Handy–Bessis bounds for the potential r⁶ (three dimensions, ℓ = 0)

A particle in three dimensions has H = p² + V(r), with V = r⁶ and ħ = 2m = 1. Its angular momentum is ℓ = 0. Bound the lowest level of this sector, E₀.

Bounds, including derived ones, are rounded outwards (lower ones down, upper ones up). Widths come from the printed numbers.

The reduced radial function u obeys −u″ + Uu = Eu, with U = V, and vanishes at the origin like r. The lowest state has no node, so μₜ = ∫rᵗ Gu dr, with G = r, are the moments of a positive measure. For a test function Gh, (H − E)Gh = GR with
  R = −h″ − 2r⁻¹h′ + (r⁶ − E)h.
At E = E₀, ∫GRu dr = 0. Taking h = rᵗ gives
  μₜ₊₆ − Eμₜ − t(t + 1)μₜ₋₂ = 0
With μ₀ = 1, in terms of E, μ₁, μ₋₁, μ₂ and μ₃,
  μ₆ = E
  μ₇ = Eμ₁ + 2μ₋₁
  μ₈ = 6 + Eμ₂
  μ₉ = 12μ₁ + Eμ₃

Their Hankel matrix must be positive, also when weighted by r⁻¹. For instance,
  μ₄μ₆ − μ₅² = Eμ₄ − μ₅² ≥ 0
  μ₅μ₇ − μ₆² = −E² + Eμ₁μ₅ + 2μ₅μ₋₁ ≥ 0
Where that fails, some h has R > 0, which the integral above forbids at E₀. At E = 2,
  h = r² − 5r + 6.7
  h′ = 2r − 5
  h″ = 2
  R = r⁸ − 5r⁷ + 6.7r⁶ − 2r² + 10r − 19.4 + 10r⁻¹
R is positive for r > 0, with minimum 0.62 at r ≈ 0.851. As h > 0 too, the local energy E + R/h exceeds E, and E₀ > 2 (Barta).
At E = 5.3,
  h = r⁴ − 6r³ + 11r² − 4r − 3.8
  h′ = 4r³ − 18r² + 22r − 4
  h″ = 12r² − 36r + 22
  R = r¹⁰ − 6r⁹ + 11r⁸ − 4r⁷ − 3.8r⁶ − 5.3r⁴ + 31.8r³ − 78.3r² + 93.2r − 45.86 + 8r⁻¹
R is positive for r > 0, with minimum 0.23 at r ≈ 1.36. Here h changes sign at r ≈ 1.64. Kept only where h < 0, so that hR < 0, the test function is a trial state of energy below E, so E₀ < 5.3.
The table has the best bounds found as more moments are used, each with an exactly checked h. Diagonalization guides the search for E. The interval's width is relative to the first excitation energy in this sector, E₁ − E₀ ≈ 10.6.

moments up to | matrix size | E₀ | width | seconds
r⁶ | 4 | ≥ −0.1 | — | 0.09
r⁸ | 5 | ≥ 2.8 | — | 0.07
r¹⁰ | 6 | [3.7, 5.0] | 0.12 | 0.07
r¹² | 7 | [4.15, 4.48] | 0.031 | 0.1
r¹⁴ | 8 | [4.315, 4.40] | 0.0080 | 0.1
r¹⁶ | 9 | [4.323, 4.3430] | 0.0019 | 0.1
r²⁰ | 11 | [4.3377, 4.33879] | 1.0×10⁻⁴ | 0.2
r²⁴ | 13 | [4.338571, 4.338614] | 4.1×10⁻⁶ | 0.3
r²⁸ | 15 | [4.3385978, 4.3385999] | 2.0×10⁻⁷ | 0.4

With moments up to r¹⁰: without the matrix weighted by r⁻¹, only E₀ ≥ 3.6 is found. Any positive factor may multiply both the measure and the test function, which changes the recursion. With moments up to r¹⁰, and factors scaled to the diagonalized state's size:

factor | E₀ | width
exp(−0.8r) | [4.04, 6.1] | 0.19
exp(−2r) | [3.4, 5.7] | 0.22
exp(−5r) | [3.5, 7.6] | 0.39
exp(−0.4r²) | [4.17, 5.2] | 0.097
exp(−r²) | [3.87, 4.51] | 0.060
exp(−3r²) | [−6.6, 7.4] | 1.3

With the factor exp(−r²),
  R = −h″ + (4r − 2r⁻¹)h′ + (r⁶ − 4r² + 6 − E)h
  μₜ₊₆ − 4μₜ₊₂ + [2(2t + 3) − E]μₜ − t(t + 1)μₜ₋₂ = 0
At E = 4.3,
  h = r⁶ − 4r⁵ + 5r⁴ − 3.4r³ + 2.21r² − 0.19r + 3.967
  h′ = 6r⁵ − 20r⁴ + 20r³ − 10.2r² + 4.42r − 0.19
  h″ = 30r⁴ − 80r³ + 60r² − 20.4r + 4.42
  R = r¹² − 4r¹¹ + 5r¹⁰ − 3.4r⁹ − 1.79r⁸ + 15.81r⁷ + 9.667r⁶ − 73.2r⁵ + 37.66r⁴ + 74.18r³ − 94.431r² + 39.717r − 6.5161 + 0.38r⁻¹
R is positive for r > 0, with minimum 0.0028 at r ≈ 0.642. Also h > 0, so E₀ > 4.3.
At E = 4.6,
  h = r⁴ − 1.7r² − 0.1r − 4.9
  h′ = 4r³ − 3.4r − 0.1
  h″ = 12r² − 3.4
  R = r¹⁰ − 1.7r⁸ − 0.1r⁷ − 8.9r⁶ + 24.2r⁴ + 0.4r³ − 16.38r² − 0.54r + 3.34 + 0.2r⁻¹
R is positive for r > 0, with minimum 0.044 at r ≈ 0.697. Here h changes sign at r ≈ 1.81, so E₀ < 4.6.

moments up to | E₀ with this factor | width | seconds
r⁶ | ≥ 2.9 | — | 0.06
r⁸ | [3.4, 5.8] | 0.23 | 0.08
r¹⁰ | [3.87, 4.51] | 0.060 | 0.09
r¹² | [4.310, 4.47] | 0.015 | 0.1
r¹⁴ | [4.317, 4.351] | 0.0032 | 0.1
r¹⁶ | [4.3342, 4.3414] | 6.8×10⁻⁴ | 0.1
r²⁰ | [4.33834, 4.338649] | 2.9×10⁻⁵ | 0.2
r²⁴ | [4.3385937, 4.338605] | 1.1×10⁻⁶ | 0.3
r²⁸ | [4.3385986, 4.3385992] | 5.7×10⁻⁸ | 0.5

Perturbation theory about the oscillator 4r², whose lowest state is r exp(−r²), multiplies that state by 1 + h₁ + h₂ + …, with
  h₁ = (87r² − 42r⁴ − 16r⁶)/384
  h₂ = (286695r² + 137385r⁴ + 15300r⁶ + 12900r⁸ + 9024r¹⁰ + 1280r¹²)/1474560
Its partial sums, of the terms as rounded, compare with the best bounds on E₀ as follows.

order | energy term | sum | (sum − nearer bound)/(E₁ − E₀)
0 and 1 | 297/64 ≈ 4.641 | 4.641 | 0.029
2 | ≈ −1.167 | 3.474 | −0.082
3 | ≈ 5.894 | 9.368 | 0.47
4 | ≈ −49.648 | −40.280 | −4.2
5 | ≈ 606.269 | 565.989 | 53

Let E* be the lowest level for ℓ = 1. With test functions r² exp(−r²) h,
  R = −h″ + (4r − 4r⁻¹)h′ + (r⁶ − 4r² + 10 − E)h
  μₜ₊₆ − 4μₜ₊₂ + [2(2t + 5) − E]μₜ − t(t + 3)μₜ₋₂ = 0
  μ₆ = −10 + E + 4μ₂
  μ₇ = −14μ₁ + Eμ₁ + 4μ₋₁ + 4μ₃
  μ₈ = 10 − 18μ₂ + Eμ₂ + 4μ₄
At E = 8,
  h = r⁴ − 5r³ + 7.6r² − 4.6r + 3.5
  h′ = 4r³ − 15r² + 15.2r − 4.6
  h″ = 12r² − 30r + 15.2
  R = r¹⁰ − 5r⁹ + 7.6r⁸ − 4.6r⁷ − 0.5r⁶ + 20r⁵ − 12.4r⁴ − 51.6r³ + 34r² + 62.4r − 69 + 18.4r⁻¹
R is positive for r > 0, with minimum 0.050 at r ≈ 0.632. Also h > 0, so E* > 8.
At E = 9,
  h = r⁴ + 10r³ − 10r² − 4r − 27
  h′ = 4r³ + 30r² − 20r − 4
  h″ = 12r² + 60r − 20
  R = r¹⁰ + 10r⁹ − 10r⁸ − 4r⁷ − 31r⁶ − 40r⁵ + 57r⁴ + 146r³ − 10r² − 200r + 73 + 16r⁻¹
R is positive for r > 0, with minimum 0.67 at r ≈ 1.44. Here h changes sign at r ≈ 1.77, so E* < 9.
Moments up to r²⁸ put E* in [8.4654958, 8.4654964], and E* − E₀ in [4.1268966, 4.1268978].